One electron on the bare nuclei of C₄H₆N₂O (SMILES COc1ncc[nH]1)

The 13 nuclei of C₄H₆N₂O are fixed by this idealized Z-matrix, in bohr and degrees:
C1
O2 C1 2.7
C3 O2 2.5 C1 114
N4 C3 2.5 O2 127 C1 0
C5 N4 2.6 C3 105 O2 180
C6 C5 2.6 N4 111 C3 0
N7 C6 2.6 C5 105 N4 0
H8 C1 2.05 O2 108 C3 180
H9 C1 2.05 O2 111 C3 −60
H10 C1 2.05 O2 111 C3 60
H11 C5 2.05 N4 121 C3 180
H12 C6 2.05 C5 133 N4 180
H13 N7 1.9 C3 125 O2 0
One nonrelativistic electron in ℝ³ has H = −½Δ − Σ Zᵢ/rᵢ in atomic units. We enclose the deepest levels of this ion, C₄H₆N₂O⁵¹⁺.

Bounds are rounded outwards (lower ones down, upper ones up). Percentages come from the printed numbers.

Near a nucleus Z, the other 12 attract by Φ + U₁ + U₂ + …, where the multipole Uₗ has the angular mean square (Mₗrˡ)²/(2l+1), so M₁ is the field. Its 1s level should be near e = −Z²/2 − Φ. Distances are shown rounded, but all sums use them unrounded.
C1: Φ = 8/2.7 + 6/4.36 + 7/5.12 + 6/7.65 + 6/8.49 + 7/6.80 + 3×1/2.05 + 1/9.15 + 1/10.5 + 1/7.66 ≈ 10.023, so e ≈ −28.023. The fields, 1.1 from O2, 0.32 from C3, 0.27 from N4, 0.24 from H8 and 8 more, combine to M₁ = 1.66; M₂ = 0.379 and M₃ = 0.247.
O2: Φ = 6/2.7 + 6/2.5 + 7/4.47 + 6/6.50 + 6/6.56 + 7/4.43 + 1/3.86 + 2×1/3.93 + 1/8.36 + 1/8.40 + 1/5.01 ≈ 10.809, so e ≈ −42.809. The fields, 0.96 from C3, 0.82 from C1, 0.36 from N7, 0.35 from N4 and 8 more, combine to M₁ = 1.72; M₂ = 0.578 and M₃ = 0.243.
C3: Φ = 6/4.36 + 8/2.5 + 7/2.5 + 6/4.05 + 6/4.18 + 7/2.58 + 1/6.07 + 2×1/4.93 + 1/5.99 + 1/6.13 + 1/3.99 ≈ 14.153, so e ≈ −32.153. The fields, 1.3 from O2, 1.1 from N4, 1.0 from N7, 0.37 from C5 and 8 more, combine to M₁ = 0.366; M₂ = 0.882 and M₃ = 0.400.
N4: Φ = 6/5.12 + 8/4.47 + 6/2.5 + 6/2.6 + 6/4.29 + 7/4.21 + 1/7.15 + 2×1/5.06 + 1/4.06 + 1/6.30 + 1/6.01 ≈ 11.838, so e ≈ −36.338. The fields, 0.96 from C3, 0.89 from C5, 0.40 from O2, 0.40 from N7 and 8 more, combine to M₁ = 1.95; M₂ = 0.556 and M₃ = 0.233.
C5: Φ = 6/7.65 + 8/6.50 + 6/4.05 + 7/2.6 + 6/2.6 + 7/4.13 + 1/9.63 + 2×1/7.56 + 1/2.05 + 1/4.27 + 1/5.98 ≈ 11.453, so e ≈ −29.453. The fields, 1.0 from N4, 0.89 from C6, 0.41 from N7, 0.37 from C3 and 8 more, combine to M₁ = 1.92; M₂ = 0.559 and M₃ = 0.262.
C6: Φ = 6/8.49 + 8/6.56 + 6/4.18 + 7/4.29 + 6/2.6 + 7/2.6 + 1/10.2 + 2×1/8.74 + 1/4.19 + 1/2.05 + 1/4.05 ≈ 11.295, so e ≈ −29.295. The fields, 1.0 from N7, 0.89 from C5, 0.38 from N4, 0.34 from C3 and 8 more, combine to M₁ = 1.95; M₂ = 0.554 and M₃ = 0.255.
N7: Φ = 6/6.80 + 8/4.43 + 6/2.58 + 7/4.21 + 6/4.13 + 6/2.6 + 1/8.29 + 2×1/7.40 + 1/6.13 + 1/4.08 + 1/1.9 ≈ 11.760, so e ≈ −36.260. The fields, 0.90 from C3, 0.89 from C6, 0.41 from O2, 0.40 from N4 and 8 more, combine to M₁ = 1.74; M₂ = 0.577 and M₃ = 0.262.

Cutting space into disjoint balls and their exterior, with Neumann conditions, lowers every level. For a nucleus alone in a ball of radius d, the slopes of hydrogen's regular s and p solutions at Zd give floors, in units of Z²: O (d = 0.7) has its first two levels above −0.503×64 and −0.181×64; N (d = 0.8) has its first two levels above −0.503×49 and −0.181×49; C (d = 0.8) has its first two levels above −0.509×36 and −0.193×36; H (d = 0.6) has no level under −2.557. In C3's ball the others attract by at most Σ Z/(distance − 0.8) ≈ 6/3.56 + 8/1.7 + 7/1.7 + 6/3.25 + 6/3.38 + 7/1.78 + 1/5.27 + 2×1/4.13 + 1/5.19 + 1/5.33 + 1/3.19, which rounds up to 19.5. The exterior's potential is harmonic, so it is lowest on some ball's surface. For each ball, here are that attraction, the floors under its first two levels, and the floor under the potential on its surface.
ball | others | first | second | surface
C1 | 13.2 | −31.6 | −20.2 | −20.7
O2 | 13.6 | −45.8 | −25.2 | −25.1
C3 | 19.5 | −37.9 | −26.5 | −27.0
N4, N7 | 15.6 | −40.3 | −24.5 | −24.4
C5 | 15.2 | −33.6 | −22.2 | −22.7
C6 | 15.0 | −33.4 | −22.0 | −22.5
H13 (the worst H) | 14.8 | −17.4 | – | −16.5
So at most 7 levels lie under ρ = −27, set by C3's surface, and the ground energy is at least −45.8, against −1352 for the united atom.

With that count, Temple's lower bound lies about σ²/(−27 − e) under the energy of a trial function with variance σ². A plain 1s has σ² ≈ M₁²/Z² + 9M₂²/2Z⁴ + 45M₃²/Z⁶. The factor 1 + Σ Uₗ(1/(lZ²) + r/((l+1)Z)), over l ≤ L, cancels those multipoles and gains about 9M₁²/4Z⁴ + 15M₂²/2Z⁶ + 525M₃²/8Z⁸.
C1: σ² ≈ 1.66²/36 + 0.379²/288 + 0.247²/1037 ≈ 0.077, and with every remainder bounded it is at most 0.078, costing 0.078/1.02 = 0.076. Polarizing gains 0.0048 + 2.3×10⁻⁵ + 2.4×10⁻⁶, and leaves σ² ≤ 0.0013, 0.00032, 0.00024 for L = 1, 2, 3.
O2: σ² ≈ 1.72²/64 + 0.578²/910 + 0.243²/5825 ≈ 0.047, and with every remainder bounded it is at most 0.047, costing 0.047/15.8 = 0.0030. Polarizing gains 0.0016 + 9.6×10⁻⁶ + 2.3×10⁻⁷, and leaves σ² ≤ 0.00044, 3.5×10⁻⁵, 2.1×10⁻⁵ for L = 1, 2, 3.
C3: σ² ≈ 0.366²/36 + 0.882²/288 + 0.400²/1037 ≈ 0.0066, and with every remainder bounded it is at most 0.0068, costing 0.0068/5.15 = 0.0013. Polarizing gains 0.00023 + 0.00013 + 6.3×10⁻⁶, and leaves σ² ≤ 0.0031, 0.00020, 2.3×10⁻⁵ for L = 1, 2, 3.
N4: σ² ≈ 1.95²/49 + 0.556²/534 + 0.233²/2614 ≈ 0.078, and with every remainder bounded it is at most 0.079, costing 0.079/9.34 = 0.0085. Polarizing gains 0.0036 + 2.0×10⁻⁵ + 6.2×10⁻⁷, and leaves σ² ≤ 0.00082, 0.00013, 0.00011 for L = 1, 2, 3.
C5: σ² ≈ 1.92²/36 + 0.559²/288 + 0.262²/1037 ≈ 0.10, and with every remainder bounded it is at most 0.11, costing 0.11/2.45 = 0.045. Polarizing gains 0.0064 + 5.0×10⁻⁵ + 2.7×10⁻⁶, and leaves σ² ≤ 0.0020, 0.00044, 0.00036 for L = 1, 2, 3.
C6: σ² ≈ 1.95²/36 + 0.554²/288 + 0.255²/1037 ≈ 0.11, and with every remainder bounded it is at most 0.11, costing 0.11/2.30 = 0.048. Polarizing gains 0.0066 + 4.9×10⁻⁵ + 2.5×10⁻⁶, and leaves σ² ≤ 0.0021, 0.00046, 0.00038 for L = 1, 2, 3.
N7: σ² ≈ 1.74²/49 + 0.577²/534 + 0.262²/2614 ≈ 0.062, and with every remainder bounded it is at most 0.063, costing 0.063/9.26 = 0.0068. Polarizing gains 0.0028 + 2.1×10⁻⁵ + 7.8×10⁻⁷, and leaves σ² ≤ 0.00086, 9.9×10⁻⁵, 6.7×10⁻⁵ for L = 1, 2, 3.

Lehmann's method treats the 7 functions together: if (H−λ)(H−ρ) is negative on the span of m of them, m levels lie between λ and ρ. Terms between sites are bounded by Cauchy–Schwarz. This and Ritz's upper bounds take 1.1 s of interval arithmetic. The table has each level's enclosure without polarization, its widths before rounding as L grows, and the best enclosure.
level | near | L=0 | widths at L=1, 2, 3 | best | width/Φ
1 | O2 | [−42.8119, −42.8088] | 3×10⁻⁵, 2×10⁻⁶, 1×10⁻⁶ | [−42.810469, −42.810467] | 2×10⁻⁵%
2 | N4 | [−36.3463, −36.3377] | 9×10⁻⁵, 1×10⁻⁵, 9×10⁻⁶ | [−36.341396, −36.341385] | 9×10⁻⁵%
3 | N7 | [−36.2664, −36.2595] | 9×10⁻⁵, 1×10⁻⁵, 6×10⁻⁶ | [−36.262426, −36.262418] | 7×10⁻⁵%
4 | C3 | [−32.1543, −32.1529] | 0.0006, 4×10⁻⁵, 5×10⁻⁶ | [−32.153328, −32.153321] | 5×10⁻⁵%
5 | C5 | [−29.496, −29.452] | 0.0008, 0.0002, 0.0001 | [−29.4595, −29.4592] | 0.003%
6 | C6 | [−29.343, −29.295] | 0.0009, 0.0002, 0.0002 | [−29.3019, −29.3017] | 0.002%
7 | C1 | [−28.099, −28.022] | 0.001, 0.0003, 0.0002 | [−28.0277, −28.0274] | 0.003%

The N levels spread over at least 0.0789, from N4 up to N7. The C levels spread over at least 4.12, from C3 up to C1. To more digits C6's e is in [−29.2950242, −29.2950241], so level 6 lies between 0.00667 and 0.00688 below it. The balls' −45.8 was 7.0% too low.